A particle in a hexomino

· A B C
· D · ·
E F · ·

A to F are unit squares. Bound the lowest eigenvalue λ of the continuum −∇² in the lettered region, with ψ = 0 on its walls. Which shared edges matter most to the lower bound?

Bounds are rounded outwards (lower ones down, upper ones up). Gaps, losses and percentages come from the printed bounds.

Enlarging the region lowers λ, so the enclosing 4×3 box gives λ ≥ π²(1/16 + 1/9) ≥ 1.713. Rounding it into a disc of the same area 6 also lowers it (Faber–Krahn), so λ ≥ 2.4048²π/6 ≥ 3.028. Along a wall-to-wall chord of length ℓ, the kinetic energy is at least π²/ℓ² per unit probability. Summed over the axis-parallel chords through a point, 1/ℓ² is 1/9 + 1/9 = 2/9 in A; 1/9 + 1/4 = 13/36 in F; 1/9 + 1 = 10/9 in B, C and D; 1/4 + 1 = 5/4 in E. So λ ≥ 2π²/9 ≥ 2.193.

The inscribed 3×1 rectangle ABC gives λ ≤ 10π²/9 ≤ 10.97. A better trial state mixes the normalized ground states of three rectangles, each extended by zero: u₁ on ABC (3×1, level 10.97), u₂ on ADF (1×3, level 10.97) and u₃ on EF (2×1, level 12.34). Where they overlap, (∫uᵢuⱼ, ∫∇uᵢ·∇uⱼ) is (0.128, 0.282) for u₁u₂; (0.214, 0.767) for u₂u₃. These are rounded to the safe side, and ψ = 7u₁ + 10u₂ + 5u₃ has ∫ψ² ≥ 213.32 and ∫|∇ψ|² ≤ 2059.21, so λ ≤ 9.654.

Hersch's method gives each shared edge its own number p, and adds p∫ψ² over that edge to the energy on one side and −p∫ψ² on the other, which changes nothing in total. Each square then separates into intervals with these Robin coefficients at their ends (∞ at walls), and λ is at least the lowest square's level. The table gives each interval's two coefficients and its ground state, with rounded constants and coordinates measured within the square, and adds up the exact levels, each rounded down.

square | x ends: ground state | y ends: ground state | level ≥
A | (∞, 1.3): sin(2.12x) | (0.8, ∞): sin(1.96(1−y)) | 4.49 + 3.83 = 8.32
B | (−1.3, 1.5): sinh(1.28(1−x) + 1.3) | (∞, ∞): sin(πy) | −1.66 + 9.86 = 8.20
C | (−1.5, ∞): sinh(1.29(1−x)) | (∞, ∞): sin(πy) | −1.66 + 9.86 = 8.20
D | (∞, ∞): sin(πx) | (−0.6, −0.8): cosh(1.26y − 0.52) | 9.86 − 1.60 = 8.26
E | (∞, −1.5): sinh(1.29x) | (∞, ∞): sin(πy) | −1.66 + 9.86 = 8.20
F | (1.5, ∞): sin(2.17(1−x)) | (∞, 0.6): sin(1.88y) | 4.72 + 3.53 = 8.25

Hence λ ≥ 8.20, set by B, C and E. Subdividing tightens this. Each row below uses the optimal p on its grid for the lower bound, and Rayleigh–Ritz with piecewise biquadratic functions for the upper one. Graded parts grow as 1:3:5:… from both ends.

parts per side | numbers p | functions | lower | upper | gap/upper | time
1 | 5 | 11 | 8.27 | 9.23 | 10% | 7 ms
2 equal | 34 | 69 | 8.48 | 9.08 | 6.6% | 10 ms
4 equal | 164 | 329 | 8.73 | 9.00 | 3.0% | 20 ms
8 equal | 712 | 1425 | 8.86 | 8.98 | 1.3% | 80 ms
8 graded | 712 | 1425 | 8.912 | 8.971 | 0.66% | 80 ms
16 graded | 2960 | 5921 | 8.951 | 8.968 | 0.19% | 0.3 s

The certificate's 8.20 closes 87% of the gap between Faber–Krahn's 3.028 and the upper bound 8.968.

The undivided squares give 8.277 with optimal p. Here one edge at a time is held at p = 0, a plain Neumann cut, and the others are re-optimized.

edge | size of its best p | λ ≥ | loss
E–F | 1.48 | 7.215 | 1.062
A–B | 1.28 | 7.221 | 1.056
A–D | 0.78 | 7.311 | 0.966
D–F | 0.62 | 7.420 | 0.857
B–C | 1.48 | 8.203 | 0.074